The dipole polarizability of a Coulomb well with a repulsive 1/r² core, in three dimensions

One particle moves in the 3D continuum with H = −½∇² + V and V = 21/r² − 7/r. The positive function ψ = r⁶ exp(−r) solves Hψ = Eψ with E = −1/2, and so is the ground state. For W = r cos θ, bound α = 2⟨Wψ|(H − E)⁻¹|Wψ⟩/⟨ψ|ψ⟩ from both sides, using only averages in ψ. Bounds are rounded outwards. Widths are taken from the printed bounds; other table entries, intermediate steps and diagnostics use unrounded values.

As an exception, percentages come from the printed numbers.

The density ψ² has ⟨r⟩ = 15/2, ⟨r²⟩ = 60, ⟨r³⟩ = 510 and ⟨r⁴⟩ = 4590. With u = rψ′/ψ, ⟨u²⟩ = 6, ⟨u²r⟩ = 60 and ⟨u²r²⟩ = 630, and by parts ⟨2urᵏ⟩ = −(k + 3)⟨rᵏ⟩. The angular factor Y = cos θ has mean square 1/3, and −r²∇²Y = 2Y.

For a trial response Fψ, the energy above E is ½⟨|∇F|²⟩, so Hylleraas's principle reads α ≥ ⟨4FW − |∇F|²⟩. With F = f(r)Y this is (1/3)⟨4fr − f′² − 2f²/r²⟩. The best multiple of r gives Kirkwood's α ≥ (1/3)×120²/3 = 1600. Adding r² gives the matrix [3, 30; 30, 360] and source v = (120, 1020), so f = 70r − 3r² and α ≥ (1/3)×5340 = 1780.

From above, take any flow J that carries the induced charge, −∇·(ψ²J) = 2ψ²W. Then ⟨4FW − |∇F|²⟩ = ⟨|J|² − |J − ∇F|²⟩, so α ≤ ⟨|J|²⟩ (Thomson's principle), with no need for a gap. For J = aY r̂ + br∇Y, any a(r) fixes 2b = 2r² + ra′ + (2 + 2u)a, and α ≤ (1/3)⟨a² + 2b²⟩. A purely angular flow gives α ≤ (2/3)⟨r⁴⟩ = 3060. For a = c, the bound is (1/6)[18360 − 2×360c + Bc²], with B = 4×6 − 6 = 18. At c = 20 it is α ≤ 1860. Two terms have B = [18, 150; 150, 1380] and the source 3v, so a = 210/13 + 6r/13 and α ≤ 24120/13 ≈ 1855.4.

With n terms on each side (powers 1, 2, 3, 4, … in f, and one lower in a):
n | ms | α ≥ | α ≤ | width/α
1 | 0.6 | 1600 | 1860 | 14%
2 | 2 | 1780 | 1856 | 4.1%
3 | 3 | 1836 | 1855 | 1.0%
4 | 6 | 1849.1 | 1854.3 | 0.28%
6 | 13 | 1853.61 | 1854.16 | 0.030%
8 | 19 | 1854.067 | 1854.147 | 0.0043%
12 | 45 | 1854.1424 | 1854.1460 | 0.00019%

Before rounding, the width is exactly ⟨|J − ∇F|²⟩. The flow accounts for 2.3% of it at n = 1 and 2.4% at n = 2. Kirkwood's value, 1600, is 14% too low. Read backwards with the last row, Unsöld's α ≤ 2⟨W²⟩/Δ limits the gap Δ from E to this channel's spectrum to at most 0.02158. The continuum is 1/2 above E, so the channel holds a bound state.